Completing the square for a quadratic-plus-quartic potential in five dimensions

(a) A particle in five dimensions has H = −∇² + V with V = r⁴/4 + r²/4 (ħ²/2m = 1). E₀ is its lowest energy with angular momentum ℓ = 3. Bound E₀ from below by factorizing H, and from above by a trial state.
(b) As in (a), with V = r⁴/4 + r².
(c) As in (a), with V = r⁴/4 + 4r².

Bounds are rounded outwards (lower ones down, upper ones up). Gaps, and the percentages by which bounds miss, come from the rounded numbers as printed.

(a) Writing ψ = r³Yf(r), with Y a spherical harmonic, makes f a radial function in 11 dimensions, with ∇²f = f″ + 10f′/r and weight r¹⁰.

For real W(r), integrating ‖f′ + Wf‖² by parts gives H = A†A + U, with A = d/dr + W and U = V + div W − W², where div W = W′ + 10W/r (it is enough to treat f that vanish near r = 0). As A†A ≥ 0, E₀ ≥ inf U, and a number lies under U if the difference can be written with no negative term.

With W = ar, U = r⁴/4 + (1/4 − a²)r² + 11a, and inf U is largest near a = 1.46. For W = 3r/2,
  div W = 33/2 and W² = 9r²/4
  U = r⁴/4 − 2r² + 33/2
  U − 25/2 = r⁴/4 − 2r² + 4 = (1/4)(r² − 4)² ≥ 0
so E₀ ≥ 25/2 = 12.5.

Upper bound. The mean energy of any trial state is at least E₀. Take f = φ = r^(3/4) e^(−7r²/8), so that f′/φ = 3/(4r) − 7r/4. Averaging over the normalized φ², ⟨rⁿ⁺²⟩/⟨rⁿ⟩ = (2n + 25)/7, so ⟨1/r²⟩ = 1/3, ⟨r²⟩ = 25/7 and ⟨r⁴⟩ = 725/49. Then
  kinetic = ⟨49r²/16 − 21/8 + 9/(16r²)⟩ = 175/16 − 21/8 + 3/16 = 17/2
  potential = ⟨r⁴/4 + r²/4⟩ = 725/196 + 25/28 = 225/49
and E₀ ≤ 17/2 + 225/49 = 1283/98 < 13.092.

So 12.500 ≤ E₀ ≤ 13.092, a gap of 4.5% of the height above the bottom of the well. Numerically (uncertified) E₀ ≈ 13.0795. On the same scale the lower bound misses it by 4.4%, and the upper by 0.096%. In the numerical state, ⟨A†A⟩ makes up 8% of E₀ − 25/2 and ⟨U − 25/2⟩ the other 92%.

(b) With W = ar, U = r⁴/4 + (1 − a²)r² + 11a, and inf U is largest near a = 1.64. For W = 5r/3,
  div W = 55/3 and W² = 25r²/9
  U = r⁴/4 − 16r²/9 + 55/3
  U − 91/6 = r⁴/4 − 16r²/9 + 19/6 = (1/4)(r² − 32/9)² + 1/162 ≥ 0
so E₀ ≥ 91/6 > 15.1666.

With W = br² + ar, U = (1/4 − b²)r⁴ − 2abr³ + (1 − a²)r² + 12br + 11a, and inf U is largest near a = 1.40 and b = 0.142. For W = r²/8 + 17r/12,
  div W = 3r/2 + 187/12 and W² = r⁴/64 + 17r³/48 + 289r²/144
  U = 15r⁴/64 − 17r³/48 − 145r²/144 + 3r/2 + 187/12
  U − 77/5 = (r − 11/6)²(15r²/64 + 97r/192 + 3/55) + 403r²/126720 + 67r/34560 ≥ 0
so E₀ ≥ 77/5 = 15.4.

Upper bound. Take f = φ = √r·e^(−11r²/12), so that f′/φ = 1/(2r) − 11r/6. Averaging over the normalized φ², ⟨rⁿ⁺²⟩/⟨rⁿ⟩ = 3(n + 12)/11, so ⟨1/r²⟩ = 11/30, ⟨r²⟩ = 36/11 and ⟨r⁴⟩ = 1512/121. Then
  kinetic = ⟨121r²/36 − 11/6 + 1/(4r²)⟩ = 11 − 11/6 + 11/120 = 1111/120
  potential = ⟨r⁴/4 + r²⟩ = 378/121 + 36/11 = 774/121
and E₀ ≤ 1111/120 + 774/121 < 15.6551.

So 15.4000 ≤ E₀ ≤ 15.6551, a gap of 1.6% of the height above the bottom of the well. Numerically (uncertified) E₀ ≈ 15.64532. On the same scale the lower bounds 15.1666 and 15.4000 miss it by 3.1% and 1.6%, and the upper by 0.063%. In the numerical state, and for the last W, ⟨A†A⟩ makes up 5% of E₀ − 77/5 and ⟨U − 77/5⟩ the other 95%.

(c) With W = ar, U = r⁴/4 + (4 − a²)r² + 11a, and inf U is largest near a = 2.28. For W = 9r/4,
  div W = 99/4 and W² = 81r²/16
  U = r⁴/4 − 17r²/16 + 99/4
  U − 1181/50 = r⁴/4 − 17r²/16 + 113/100 = (1/4)(r² − 17/8)² + 7/6400 ≥ 0
so E₀ ≥ 1181/50 = 23.62.

With W = br² + ar, U = (1/4 − b²)r⁴ − 2abr³ + (4 − a²)r² + 12br + 11a, and inf U is largest near a = 2.16 and b = 0.0876. For W = r²/12 + 13r/6,
  div W = r + 143/6 and W² = r⁴/144 + 13r³/36 + 169r²/36
  U = 35r⁴/144 − 13r³/36 − 25r²/36 + r + 143/6
  U − 713/30 = 35r⁴/144 − 13r³/36 − 25r²/36 + r + 1/15 = r(r − 8/5)²(35r/144 + 5/12) + (1/60)(r − 2)² ≥ 0
so E₀ ≥ 713/30 > 23.766.

Upper bound. The state f = e^(−ar²/2) has ⟨rⁿ⁺²⟩/⟨rⁿ⟩ = (n + 11)/(2a), and kinetic energy 11a/2. So ⟨H⟩ = 11a/2 + 143/(16a²) + 22/a, which has a minimum near a = 2.32, and a = 7/3 gives E₀ ≤ 77/6 + 1287/784 + 66/7 = 56221/2352 < 23.904.

So 23.766 ≤ E₀ ≤ 23.904, a gap of 0.58% of the height above the bottom of the well. Numerically (uncertified) E₀ ≈ 23.8956. On the same scale the lower bounds 23.620 and 23.766 miss it by 1.2% and 0.54%, and the upper by 0.035%. In the numerical state, and for the last W, ⟨A†A⟩ makes up 2% of E₀ − 713/30 and ⟨U − 713/30⟩ the other 98%.